Closed-form bounds for a C₂₄H₁₈ hydrocarbon with four hexagons in the Hubbard model

The molecule is C₂₄H₁₈, with the SMILES C(=Cc1cccc2ccccc12)c1ccccc1-c1ccccc1. Its 24 carbons, numbered in that order, have one π orbital each, and the 27 bonds are 1–2–…–12, 13–14–…–24, 1–13, 3–12, 7–12, 13–18 and 19–24. The Hamiltonian is H = −t Σ hᵢⱼ + U Σ nᵢ↑nᵢ↓, where hᵢⱼ = Σσ (c†ᵢσ cⱼσ + h.c.) hops along a bond. Here t = 1 and U = 1, so energies are in units of t.

We bracket E₀, the lowest energy of this finite lattice model with 24 π electrons, from the bond graph and its spectrum. Working figures are rounded, while bounds come from interval arithmetic.

Bounds are rounded outwards (lower ones down, upper ones up), and working figures to the nearest. Gaps and percentages come from the printed bounds, and a percentage after “at least” is rounded down.

The graph is bipartite, with the 12 atoms 1, 3, 5, 7, 9, 11, 14, 16, 18, 20, 22 and 24 on one sublattice and 12 on the other, so by Lieb's theorem the ground state has spin 0. Its adjacency matrix A has no zero eigenvalues, and the eigenvalues are ±x, where y = x² solves y¹² − 27y¹¹ + 315y¹⁰ − … + 144 = 0. So x = 2.39140, 2.31996, 1.95917, 1.73205, 1.50213, 1.32330, 1.26195, 1 (twice), 0.87452, 0.73432 and 0.39568. Dropping the repulsion gives E₀ ≥ −2Σx ≥ −32.989.

Langer and Mattis's bound splits H − 6 by spin, into two copies of Tσ + 0.25Σsᵢ(nᵢσ − ½), where Tσ is one spin's hopping and sᵢ = 2nᵢ,−σ − 1 = ±1 is conserved. With s the diagonal matrix of those signs, each is at least −½tr√(A² + 0.0625 − 0.25(As + sA)). Changing sign on one sublattice reverses only the last term, so by concavity it can be dropped:
E₀ ≥ 6 − tr√(A² + 0.0625) ≈ 6 − 2(2.4044 + 2.3334 + 1.9751 + 1.7500 + 1.5228 + 1.3467 + 1.2865 + 2×1.0308 + 0.9096 + 0.7757 + 0.4680) = −27.6676, and the certified bound is E₀ ≥ −27.668.

Counting closed walks avoids the eigenvalues. From tr A² = 54, Jensen's inequality gives E₀ ≥ 6 − 24√(9/4 + 0.0625) ≥ −30.497. The graph has 27 bonds, 36 two-bond paths, 49 three-bond paths, six three-armed stars and four 6-cycles, so tr A⁴ = 2×27 + 4×36 = 198 and tr A⁶ = 2×27 + 12×36 + 6×49 + 12×6 + 12×4 = 900. The Gauss rule with these moments of y = x² has nodes at the roots of 17y² − 101y + 87, 1.0453 and 4.8959, with weights 16.4913 and 7.5087. It can only overestimate √(y + 0.0625), whose fourth derivative is negative, so E₀ ≥ −28.078, which recovers 86% of the 2.829 that Jensen lost.

From above, the free determinant has double occupancy 1/4 on each atom, so E₀ ≤ 6 − 2Σx ≤ −26.988.

The free determinant Φ can also be mixed with Σ(nᵢ↑ − ½)(nᵢ↓ − ½)Φ. Φ's bond orders pᵢⱼ = (sign A)ᵢⱼ run from 0.385 on 18–19 to 0.799 on 1–2. Before rounding, they have Σp⁴ = 4.355 over all pairs and Σp³ = 6.558 over bonds. By Wick's theorem the new state has norm² v = (24 + 2×4.355)/16 = 2.044, and lies (32.989 + 2×6.558)/(4v) = 5.639 above Φ. This two-state mixture has about −26.989 + 2.8195 − √(2.8195² + v), and gives E₀ ≤ −27.330.

With the two-state mixture, −27.668 ≤ E₀ ≤ −27.330, a gap of 1.2% of that state's binding energy from separate atoms. A matrix-product state of bond dimension 200 reaches −27.379, so at least 14% of that gap is on the upper side. Redoing the closed-form constructions at other U gives:

U | E₀ ≥ | ≤ free determinant | ≤ two-state mixture | gap to the best of these
0.25 | −31.533 | −31.488 | −31.511 | 0.070%
0.5 | −30.163 | −29.988 | −30.078 | 0.28%
2 | −23.532 | −20.988 | −22.185 | 6.1%
3 | −20.295 | −14.988 | −17.302 | 17%
4 | −17.729 | −8.988 | −12.546 | 41%